Quantum free energy of scalar vibrations on a three-dimensional net with coordination 3, 4 and 5 at T = 1/4

The infinite net has sites A, B and C in each cell (r₁,r₂,r₃). The bonds are A–A(1,0,0), A–B, A–C, A–C(0,0,−1), B–C, B–C(0,−1,0) and their translates, where a bare letter means cell 0. Each site has one displacement u, with mass 1 on A, B and 4 on C. Bonds have energy ½κ(u − u′)², with κ = 1 on every bond. With ħ and Boltzmann's constant 1, bound W, the excess of the quantum over the classical free energy per mode.

Bounds are rounded outwards (lower ones down, upper ones up), and the gaps between them come from the printed numbers.

W is the mean of g = T ln(sinh y/y), y = 2√x, over the eigenvalues x = ω² of D, the matrix of force constants with each row divided by the mass of its site. As a sum of T ln(1 + x/ν²) over Matsubara frequencies ν, g(x) has derivatives of alternating sign. The absolute entries of D map the site weights (3, 1, 1) to (24, 8, 3), at most 8 times as much, so x ≤ 8.

Site A has two springs to mass 4 and three springs to mass 1, so Dᵢᵢ = 5 and (D²)ᵢᵢ = 5² + 2×1/4 + 3×1 = 57/2.
Site B has two springs to mass 4 and one spring to mass 1, so Dᵢᵢ = 3 and (D²)ᵢᵢ = 3² + 2×1/4 + 1 = 21/2.
Site C has four springs to mass 1, so Dᵢᵢ = 1 and (D²)ᵢᵢ = 1² + 4×1/4 = 2.

For k = 0, 1, …, the moments mₖ = ⟨xᵏ⟩ begin 1, 3, 41/3, 147/2, 2599/6, 2703, 419929/24, 5569561/48. The means of (8 − x)xᵏ begin 5, 31/3, 215/6, 929/6, 2287/3, 99047/24.

A Gauss, Radau or Lobatto rule replaces the spectrum by a few weighted nodes with the same moments up to order K, fixing none, one or both ends of x's range as nodes. The others are the roots of a polynomial that is orthogonal under the weight which vanishes at those ends. The rule integrates a Hermite interpolant of g, whose remainder has one sign, so rules with a node at 0 give lower bounds and the others upper bounds.
K = 1: Lobatto gives (5/8) g(0) + (3/8) g(8), so W ≥ 0.302.
   Gauss gives g(3), so W ≤ 0.382.
K = 2: Radau gives (14/41) g(0) + (27/41) g(41/9), so W ≥ 0.349.
   Radau gives (75/89) g(31/15) + (14/89) g(8) ≈ 0.237 + 0.127, so W ≤ 0.364.
K = 3: Lobatto gives 0.2525 g(0) + 0.6575 g(215/62) + (607/6744) g(8) ≈ 0 + 0.2820 + 0.0727, so W ≥ 0.3547.
   Gauss, from the roots of 84x² − 585x + 607, gives 0.60891 g(1.2687) + 0.39109 g(5.6955) ≈ 0.1121 + 0.2461, so W ≤ 0.3582.
K = 4: Radau, from the roots of 1214x² − 10620x + 18637, gives 0.1807 g(0) + 0.55968 g(2.4298) + 0.25958 g(6.3182) ≈ 0 + 0.17985 + 0.17646, so W ≥ 0.35631.
   Radau, from the roots of 2606x² − 14540x + 11373, gives 0.49265 g(0.94084) + 0.45288 g(4.6386) + 0.054471 g(8) ≈ 0.069373 + 0.243853 + 0.043997, so W ≤ 0.35723.
K = 5: Lobatto, from the roots of 3791x² − 27951x + 40123, gives 0.1484 g(0) + 0.492757 g(1.95257) + 0.322894 g(5.42042) + 0.0359545 g(8) ≈ 0 + 0.131822 + 0.195745 + 0.029041, so W ≥ 0.35660.
   Gauss, from the roots of 20210x³ − 219168x² + 605350x − 306189, gives 0.37433 g(0.64931) + 0.4456 g(3.469) + 0.18006 g(6.7263) ≈ 0.03749 + 0.19119 + 0.12819, so W ≤ 0.35687.
K = 6: Radau, from the roots of 136084x³ − 1622602x² + 5360624x − 4315889, gives 0.094396 g(0) + 0.36519 g(1.1925) + 0.383339 g(3.88447) + 0.157078 g(6.84656) ≈ 0 + 0.063630 + 0.179848 + 0.113292, so W ≥ 0.356770.
   Radau, from the roots of 1143172x³ − 11451570x² + 28965536x − 13192749, gives 0.344570 g(0.581308) + 0.4316317 g(3.166520) + 0.2065685 g(6.269537) + 0.0172300 g(8) ≈ 0.031122 + 0.172169 + 0.139621 + 0.013917, so W ≤ 0.356829.

Gaps are relative to the last row's midpoint, W ≈ 0.357, and K = 9 is skipped.
K | W ≥ | W ≤ | gap/W
6 | 0.356770 | 0.356829 | 0.017%
7 | 0.356796 | 0.356814 | 0.0050%
8 | 0.3568075 | 0.3568112 | 0.0010%
10 | 0.35680917 | 0.35680953 | 0.00010%
These rules and 16 exact moments took 0.1 s. The Wigner–Kirkwood series begins 1/2 − 41/135 + 56/135 − 10396/14175 ≈ −0.1223, with growing terms from the second on. At K = 8, knowing only x ≤ 16 gives W ≤ 0.3568122, and having no ceiling W ≤ 0.3568133, which multiply the gap by 1.3 and 1.6.

Doubling the mass of every A changes the moments to 1, 13/6, 77/12, 127/6, 1759/24, …, and K = 10 then gives 0.27906293 ≤ W′ ≤ 0.27906295. The reduced isotopic partition-function ratio r per A has ln r = 3(W − W′)/T, so 0.9329546 ≤ ln r ≤ 0.9329592, where Bigeleisen and Mayer's first-order formula gives 1.67.